The Neumann gap of a polyomino of 16 squares

· · · A · ·
· · B C D ·
· · · E · ·
F G H I J K
L M N · · ·
O P · · · ·

With ∂ψ/∂n = 0 on the boundary of these 16 unit squares, the continuum −∇² has λ₁ = 0. Bound λ₂. Where is its eigenfunction steepest?

Bounds are rounded outwards (lower ones down, upper ones up). Widths come from the printed bounds.

Let m be the mean of ψ on a square. Over adjacent pairs, Σ(m − m′)² ≤ ∫|∇ψ|², and the variance within the squares is at most ∫|∇ψ|²/π². Adding the variances between and within them gives 1/λ₂ ≤ 1/a + 1/π², where a is the gap of the squares' graph Laplacian.

Dropping LM, MN and OP leaves a tree. Join every pair of squares by its path. By Cauchy–Schwarz, 16/a is at most the largest total length of the paths through one link.

link | smaller side | sizes | each side's summed distances to it | total length
HI | FGHLMNOP | 8, 8 | 16, 15 | 8×8 + 8×16 + 8×15 = 312
GH | FGLMOP | 6, 10 | 9, 24 | 6×10 + 10×9 + 6×24 = 294
EI | ABCDE | 5, 11 | 7, 27 | 5×11 + 11×7 + 5×27 = 267
CE | ABCD | 4, 12 | 3, 38 | 4×12 + 12×3 + 4×38 = 236
FG | FLO | 3, 13 | 3, 37 | 3×13 + 13×3 + 3×37 = 189
FL | LO | 2, 14 | 1, 50 | 2×14 + 14×1 + 2×50 = 142
GM | MP | 2, 14 | 1, 40 | 2×14 + 14×1 + 2×40 = 122
IJ | JK | 2, 14 | 1, 36 | 2×14 + 14×1 + 2×36 = 114
LO | O | 1, 15 | 0, 64 | 15 + 64 = 79
MP | P | 1, 15 | 0, 54 | 15 + 54 = 69
AC | A | 1, 15 | 0, 52 | 15 + 52 = 67
BC | B | 1, 15 | 0, 52 | 15 + 52 = 67
CD | D | 1, 15 | 0, 52 | 15 + 52 = 67
JK | K | 1, 15 | 0, 50 | 15 + 50 = 65
HN | N | 1, 15 | 0, 38 | 15 + 38 = 53

So a ≥ 2/39 and λ₂ ≥ 0.0510. The full Laplacian has the diagonal (1, 1, 4, 1, 2, 2, 3, 3, 3, 2, 1, 3, 4, 2, 2, 2). With 0.0925 taken off it, the pivots are 0.908, 0.908, 1.70, 0.321, 0.246, 1.91, 2.38, 2.49, −1.57, 2.55, 0.515, 2.25, 2.73, 1.04, 1.28, 0.0011. Only I's is negative, so a > 0.0925 and λ₂ ≥ 0.0916. From above, try a bilinear ψ with these corner values:

  ·   ·   ·  23  23   ·   ·
  ·   ·  21  21  21  20   ·
  ·   ·  21  18  17  21   ·
−17 −15 −10   3   7   8   8
−17 −16 −11  −5   5   8   8
−18 −17 −14 −11   ·   ·   ·
−18 −18 −17   ·   ·   ·   ·

Summed from A to P, ∫|∇ψ|² = (24 + 36 + 76 + 52 + 976 + 16 + 156 + 712 + 480 + 34 + 0 + 12 + 124 + 252 + 4 + 52)/6 = 501, ∫ψ² = (17436 + 14778 + 13378 + 14062 + 5038 + 9514 + 6162 + 1534 + 456 + 1780 + 2304 + 10410 + 7630 + 3906 + 11344 + 9826)/36 = 21593/6 and ∫ψ = −1. Without its mean, ψ gives λ₂ ≤ 0.140. On triangles of diameter h, Crouzeix–Raviart elements with Liu's correction, and conforming linear ones, give these lower and upper bounds:

h | edges | lower | upper | width/upper | time
1 | 110 | 0.105 | 0.142 | 26% | 6 ms
1/2 | 412 | 0.113 | 0.129 | 12% | 10 ms
1/4 | 1592 | 0.1179 | 0.1238 | 4.8% | 30 ms
1/8 | 6256 | 0.1196 | 0.1220 | 2.0% | 0.2 s (also bounding λ₃ to λ₆)

As the last mesh also gives λ₃ ≥ 0.296, the level is simple. An accurate trial state spends these percentages of its kinetic energy in each square, uncertified:

 ·  ·  ·  1  ·  ·
 ·  ·  1  6  1  ·
 ·  ·  · 29  ·  ·
 1  5 23 19  1 <1
 1  4  7  ·  ·  ·
<1  1  ·  ·  ·  ·

E, H and I take 71% of it, on 19% of the area.